Bazley's bounds for two electrons on a 3-sphere

Two electrons on the surface of a 3-sphere in ℝ⁴ have H = −½(∇₁² + ∇₂²) + V, with V = 3/r along the chord r, for unit radius. For a radius of 3 bohr the energy is E/9 hartree. E is the lowest level of symmetry ¹S, whose states are functions of r alone.

Bounds are rounded outwards (lower ones down, upper ones up). Gaps and other percentages come from the printed numbers.

Write the state as f(r) times the free state with orbital momenta 0 and 0. On f, H = K + V, and means ⟨…⟩ have the weight r²(4 − r²)^(1/2) on [0, 2]. Here Krᵏ = ¼k(k + 4) rᵏ − k(k + 1) rᵏ⁻², so Kr² = −6 + 3r² and Kr⁴ = −20r² + 8r⁴. ⟨Krᵏ⟩ = 0 and ⟨r⟩ = μ = (64/15)/π ≈ 1.358122 give ⟨r⁻¹⟩ = (5/8)μ, ⟨r²⟩ = 2, ⟨r³⟩ = (16/7)μ, ⟨r⁴⟩ = 5, ⟨r⁵⟩ = (128/21)μ, ⟨r⁶⟩ = 14, ⟨r⁷⟩ = (4096/231)μ, ⟨r⁸⟩ = 42 and ⟨r⁹⟩ = (163840/3003)μ.

K has eigenfunctions f₀ = 1, f₁ = 1 − (1/2)r² and f₂ = 1 − (4/3)r² + (1/3)r⁴, at 0, 3 and 8, and ⟨f₁²⟩ = ⟨1 − r² + (1/4)r⁴⟩ = 1 − 2 + 5/4 = 1/4 and ⟨f₂²⟩ = ⟨1 − (8/3)r² + (22/9)r⁴ − (8/9)r⁶ + (1/9)r⁸⟩ = 1 − 16/3 + 110/9 − 112/9 + 14/3 = 1/9. If P projects on the first n, Schwarz's inequality gives Bazley's V ≥ P(PV⁻¹P)⁻¹P. K plus this smaller operator is an n × n matrix with all other levels untouched, so its levels are lower bounds. V⁻¹ = r/3 needs
⟨f₀|r|f₀⟩ = ⟨r⟩ = μ
⟨f₀|r|f₁⟩ = ⟨r − (1/2)r³⟩ = μ − (8/7)μ = −(1/7)μ
⟨f₁|r|f₁⟩ = ⟨r − r³ + (1/4)r⁵⟩ = μ − (16/7)μ + (32/21)μ = (5/21)μ
⟨f₀|r|f₂⟩ = ⟨r − (4/3)r³ + (1/3)r⁵⟩ = μ − (64/21)μ + (128/63)μ = −(1/63)μ
⟨f₁|r|f₂⟩ = ⟨r − (11/6)r³ + r⁵ − (1/6)r⁷⟩ = μ − (88/21)μ + (128/21)μ − (2048/693)μ = −(5/99)μ
⟨f₂|r|f₂⟩ = ⟨r − (8/3)r³ + (22/9)r⁵ − (8/9)r⁷ + (1/9)r⁹⟩ = μ − (128/21)μ + (2816/189)μ − (32768/2079)μ + (163840/27027)μ = (15/143)μ.
Normalized, V⁻¹ ≈ [[0.4527, −0.1293, −0.02156], [−0.1293, 0.4311, −0.1372], [−0.02156, −0.1372, 0.4274]], which is inverted before rounding.
n = 1 gives the level 3/(μ) ≈ 2.209 < 3, so E ≥ 2.208.
For n = 2, inverting and adding K gives [[2.416, 0.725], [0.725, 5.537]], with lowest eigenvalue 3.9765 − √(1.5605² + 0.725²) ≈ 2.256 < 8, so E ≥ 2.255.
For n = 3, inverting and adding K gives [[2.4774, 0.8720, 0.4049], [0.8720, 5.8902, 0.9717], [0.4049, 0.9717, 10.6722]], with lowest eigenvalue 2.264 < 15, so E ≥ 2.264.

From above, ⟨1/r − (1/2)r⟩ = (5/8)μ − (1/2)μ = (1/8)μ and ⟨1/r − r + (1/4)r³⟩ = (5/8)μ − μ + (4/7)μ = (11/56)μ give the Ritz matrix [[2.5465, 1.0186], [1.0186, 6.2013]], with lowest eigenvalue 4.3739 − √(1.8274² + 1.0186²) ≈ 2.282. Here are the bounds on E, with gaps relative to V's shift of this level, about 2.27.
n | lower | upper | gap
1 | 2.208 | 2.547 | 15%
2 | 2.255 | 2.282 | 1.2%
4 | 2.2671 | 2.2726 | 0.24%
8 | 2.2701 | 2.2715 | 0.062%
16 | 2.27099 | 2.27128 | 0.013%
32 | 2.271191 | 2.271261 | 0.0031%
The last step divides the gap by 0.013/0.0031 ≈ 4.2 ≈ 2^2.1, and 95% of the rest is the lower bound's, measured from the middle of the final enclosure. Even functions miss the cusp f′(0)/f(0) = 3/2. Inner projections and Rayleigh–Ritz on 6 powers of r, odd ones included (20 ms), give 2.27125760786 ≤ E ≤ 2.27125760793.